One- and two-photon Jaynes–Cummings model: lowest level of a sector

A doublet (σz = ±1, σ₊ = σ₋† = |↑⟩⟨↓|) couples to an untruncated oscillator a. In units of a's quantum,
H = a†a + 0.25σz + 0.25(a²σ₊ + a†²σ₋) + 0.4(aσ₊ + a†σ₋).
Enclose the lowest energy E among the states that H connects to |1,↓⟩ (one quantum).

Bounds are rounded outwards (lower ones down, upper ones up). Gaps, misses and percentage errors come from the printed numbers.

a²σ₊ annihilates |1,↓⟩, and aσ₊ and a†²σ₋ alternately generate |1,↓⟩, |0,↑⟩, |2,↓⟩, |1,↑⟩, |3,↓⟩, …. In this chain d(n) = ⟨n|H|n⟩ and β(n) = ⟨n−1|H|n⟩², counting sites from 0.
|j+1,↓⟩: d(2j) = (j+1) − 0.25 = j + 0.75, β(2j) = 0.0625j(j+1).
|j,↑⟩: d(2j+1) = j + 0.25, β(2j+1) = 0.16(j+1).
Thus d = 0.75, 0.25, 1.75, 1.25, 2.75, 2.25, 3.75, 3.25, … and β = 0, 0.16, 0.125, 0.32, 0.375, 0.48, 0.75, 0.64, ….

For any weight q > 0, a link can lower the energy by at most qψ(n)² + (β/q)ψ(n−1)², by a completed square. So H ≥ diag R, with R(n) = d(n) − q(n) − β(n+1)/q(n+1) and q(0) = 0. The weights q(2j) = 0.5(j+1) and q(2j+1) = 0.2(j+1) give, for n ≥ 1,
R(2j) = j + 0.75 − 0.5(j+1) − 0.8 = 0.5j − 0.55,
R(2j+1) = j + 0.25 − 0.2(j+1) − 0.125(j+1) = 0.675j − 0.075.
So R = −0.05, −0.075, −0.05, 0.6, 0.45, … and E ≥ R(1) = −0.075.

Now keep sites 0 to 4 exact. For the tail, q(2j) = 0.5(j+1) and q(2j+1) = 0.5(j+1) give, for n ≥ 1,
R(2j) = j + 0.75 − 0.5(j+1) − 0.32 = 0.5j − 0.07,
R(2j+1) = j + 0.25 − 0.5(j+1) − 0.125(j+1) = 0.375j − 0.375.
Beyond site 4, R(n) ≥ R(5) = 0.375 ≥ x = −0.0366, so there the pivots of H − x, eliminated inwards by p(n) = d(n) − x − β(n+1)/p(n+1), are at least q(n). From q(5) = 1.5, rounding down:
p(4): 2.7866 − 0.48/1.5 → 2.4666
p(3): 1.2866 − 0.375/2.4666 → 1.1345
p(2): 1.7866 − 0.32/1.1345 → 1.5045
p(1): 0.2866 − 0.125/1.5045 → 0.2035
p(0): 0.7866 − 0.16/0.2035 → 0.0003
All are positive, so E ≥ −0.0366. The state ψ = (51, −100, 23, −12, 3) has Σψ² = 13283 and Σdψ² = 1950.75 + 2500 + 925.75 + 180 + 24.75 = 5581.25, and the links subtract 2(5100√0.16 + 2300√0.125 + 276√0.32 + 36√0.375) ≥ 6062.6, so ⟨H⟩ ≤ (5581.25 − 6062.6)/13283 ≤ −0.0362.

The coupling lowers the level by S = d(1) − E ≈ 0.286. Each row is a separate certificate, whose pivots keep more digits than the worked ones.
last site kept | lower (pivots) | upper (chain cut there) | gap/S | time
1 | −0.071 | 0.029 | 0.35 | 3 ms
2 | −0.039 | −0.026 | 0.045 | 3 ms
3 | −0.0377 | −0.0351 | 0.0091 | 3 ms
5 | −0.036474 | −0.036449 | 8.7e-5 | 3 ms
6 | −0.0364619 | −0.0364606 | 4.5e-6 | 4 ms
8 | −0.0364614397 | −0.0364614346 | 1.8e-8 | 3 ms

The bound −0.075 misses by 13% of S, of which 34% is ⟨R⟩ − R(1) and 66% the dropped squares. Uncertified, ⟨a†a⟩ ≈ 0.290 and ⟨σz⟩ ≈ 0.526.

Second-order perturbation theory about site 1 gives 0.25 − 0.16/0.5 − 0.125/1.5 ≈ −0.153, which is too low by 41% of S.

With the couplings scaled by λ, new round weights, and the miss and S taken from each row's upper bound:
λ | bound from the least R | E | its miss/S
0.25 | 0.2037 | [0.2257, 0.2258] | 91%
0.5 | 0.1387 | [0.1613, 0.1614] | 26%
1.5 | −0.400 | [−0.291, −0.290] | 20%
2 | −0.750 | [−0.605, −0.604] | 17%
3 | −3.85 | [−1.85, −1.84] | 96%